Temple's bound by hand for the lowest S level of charges −2, −1, +4 with masses 2, 1, 20

Particles 1, 2 and 3 have charges −2, −1, +4 and masses 2, 1, 20, and move in continuous space. With ħ = 1,
H = p₁²/4 + p₂²/2 + p₃²/40 − 8/r₁ − 4/r₂ + 2/r₁₂,
where r₁ and r₂ are measured from particle 3 and p₃ = −p₁ − p₂.
The S sector has L = 0 and even parity. Its continuum starts at E∞ = −58.18181818…, the 1s energy of the pair (1, 3), whose reduced mass is about 1.818. Enclose its lowest level E₁ with a single exponential, relative to the binding energy B = E∞ − E₁.

Bounds are rounded outwards (lower ones down, upper ones up). Gaps and the final percentages come from the printed numbers.

Removing the recoil. Particle 3's kinetic energy and a share of particle 1's attraction form a hydrogenic problem, so p₃²/40 − 0.727/r₁ ≥ −20 × 0.727²/2. That leaves an atom with a fixed centre:
H ≥ H′ = p₁²/4 + p₂²/2 − 7.273/r₁ − 4/r₂ + 2/r₁₂ − 5.28529

The next level. Removing the positive term 2/r₁₂ lowers the first levels to −66.1818… (1s1s), −60.1818… (1s2s), −59.0707… (1s3s) and −58.6818… (1s4s). On 1s1s, 1s2s and 1s3s, r₁₂ has the matrix D ≈ [0.39268, −0.13614, −0.059078; −0.13614, 1.5046, −0.46149; −0.059078, −0.46149, 3.3771], and by Cauchy–Schwarz 1/r₁₂ is at least the operator that is D⁻¹ on them and 0 elsewhere (Bazley's projection). Adding 2D⁻¹ to their energies gives [−60.8798, 0.5304, 0.1652; 0.5304, −58.7413, 0.2061; 0.1652, 0.2061, −58.4474], with eigenvalues −61.009, −58.783 and −58.276. 1s4s and the higher states stay put, so, rounding down, E₂ ≥ −58.79. With no level in between, (H − E₁)(H + 58.79) ≥ 0, which is Temple's E₁ ≥ ⟨H⟩ − σ²/(−58.79 − ⟨H⟩) for a state with ⟨H⟩ < −58.79 and variance σ².

An uncorrelated function. Take φ = exp(−14.5r₁ − 0.6r₂), with θᵢ the angle at particle i:
Hφ/φ = −58.00775 − 0.025/r₁ − 3.37/r₂ + 2/r₁₂ − 0.435 cos θ₃.
Here ⟨1/r₁⟩ = 14.5, ⟨1/r₂⟩ = 0.6, ⟨1/r₁₂⟩ ≈ 0.598143 and ⟨cos θ₃⟩ = 0, so ⟨H⟩ ≈ −58.007750 − 0.362500 − 2.022000 + 1.196286 = −59.195964, which rounds up to −59.1959. Also ⟨1/r₁₂²⟩ ≈ 0.707922, ⟨1/r₁²⟩ = 420.5, ⟨1/(r₁r₁₂)⟩ ≈ 8.68626, ⟨1/r₂²⟩ = 0.72, ⟨1/(r₂r₁₂)⟩ ≈ 0.677654, ⟨cos² θ₃⟩ = 1/3 and ⟨cos θ₃/r₁₂⟩ ≈ 0.0219840. The covariances of 1/r₁, 1/r₂, 1/r₁₂ and cos θ₃ are
[210.25, 0, 0.013187, 0; 0, 0.36000, 0.31877, 0; 0.013187, 0.31877, 0.35015, 0.021984; 0, 0, 0.021984, 0.33333].
Weighted by the coefficients in Hφ/φ, the diagonal gives 0.1314 + 4.0885 + 1.4006 + 0.0631 and the cross terms −4.3366, so σ² ≈ 1.347. Subtracting 1.347/0.4059 gives −62.52 ≤ E₁ ≤ −59.1959.

A correlated function. Take φ = exp(−14.5r₁ − 0.6r₂ − 0.05r₁₂):
Hφ/φ ≈ −58.0096 − 0.025/r₁ − 3.37/r₂ + 2.075/r₁₂ − 0.3625 cos θ₁ − 0.03 cos θ₂ − 0.435 cos θ₃.
Here ⟨1/r₁⟩ ≈ 14.50, ⟨1/r₂⟩ ≈ 0.6498, ⟨1/r₁₂⟩ ≈ 0.6478, ⟨cos θ₁⟩ ≈ 0.04123, ⟨cos θ₂⟩ ≈ 0.9964 and ⟨cos θ₃⟩ ≈ 0.003436, so ⟨H⟩ ≈ −58.0096 − 0.3625 − 2.1898 + 1.3442 − 0.0149 − 0.0299 − 0.0015 = −59.264. The covariances of 1/r₁, 1/r₂, 1/r₁₂, cos θ₁, cos θ₂ and cos θ₃ are
[210.3, 0.001277, 0.01533, −0.1988, 0.02555, −0.01656; 0.001277, 0.4215, 0.3704, 0.02555, −0.007897, −2.723e-5; 0.01533, 0.3704, 0.4104, −3.198e-4, −0.007729, 0.02555; −0.1988, 0.02555, −3.198e-4, 0.3330, −5.330e-4, −0.3313; 0.02555, −0.007897, −0.007729, −5.330e-4, 5.113e-4, −5.446e-4; −0.01656, −2.723e-5, 0.02555, −0.3313, −5.446e-4, 0.3334].
Weighted by the coefficients in Hφ/φ, the diagonal gives 0.131 + 4.787 + 1.767 + 0.044 + 0.0000005 + 0.063 and the cross terms −5.274, so σ² ≈ 1.518. Subtracting 1.518/0.474 gives −62.47 ≤ E₁ ≤ −59.264.

For scale, a separate calculation with 91 Hylleraas terms gives −60.2222 ≤ E₁ ≤ −60.2182, whose upper end gives B ≈ 2.04. These are several choices of exp(−αr₁ − βr₂ + γr₁₂), some tuned on a coarse grid:
choice | α, β, γ | E₁ ≤ | σ² | E₁ ≥ | gap/B
hydrogenic | 14.5454…, 3.8095…, 0 | −58.77 | 37.8 | none, as ⟨H⟩ > −58.79 | –
tuned for ⟨H⟩ at γ = 0 | 14.5, 2, 0 | −60.19 | 7.16 | −65.31 | 2.5
tuned for Temple at γ = 0 | 14.5, 0.6, 0 | −59.1959 | 1.347 | −62.52 | 1.6
tuned for ⟨H⟩ | 14.5, 2, −0.05 | −60.19 | 7.84 | −65.79 | 2.7
tuned for Temple | 14.5, 0.6, −0.05 | −59.264 | 1.518 | −62.47 | 1.6
exact cusps | 14.5454…, 3.8095…, 4/3 | −59.574 | 47.8 | −120.6 | 30

One more term, ψ = (1 + t f) exp(−14.5r₁ − 0.6r₂ − 0.05r₁₂), with t chosen for the lower bound:
f | t | E₁ ≤ | σ² | E₁ ≥ | gap/B
(r₁ − r₂)² | 0.0074 | −59.221 | 1.318 | −62.28 | 1.5
r₁r₂ | −0.015 | −59.266 | 1.427 | −62.27 | 1.5
r₁ | −0.045 | −59.264 | 1.39 | −62.20 | 1.4
The table leaves out f = r₁₂, r₁₂², r₁r₂ cos θ₃, r₂, r₂² and (r₁₂ − r₂), each of which removes under 3% of the lower bound's error. For f = r₁, in Lehmann's form, E₁ ≥ −58.79 + ‖(H + 58.79)ψ‖²/⟨ψ|H + 58.79|ψ⟩ ≈ −58.79 − (1.743 + 6.026t + 63.57t²)/(0.4741 + 0.07470t − 0.2706t²), which at t = −0.045 is at least −62.20.

Measured from −60.2182, that function's upper bound is 47% of B higher and its lower bound 97% lower, against 290% without repulsion. Bazley's small matrix itself gives E₁ ≥ −61.01, which is 39% lower, and so beats every Temple bound from these one- and two-term functions.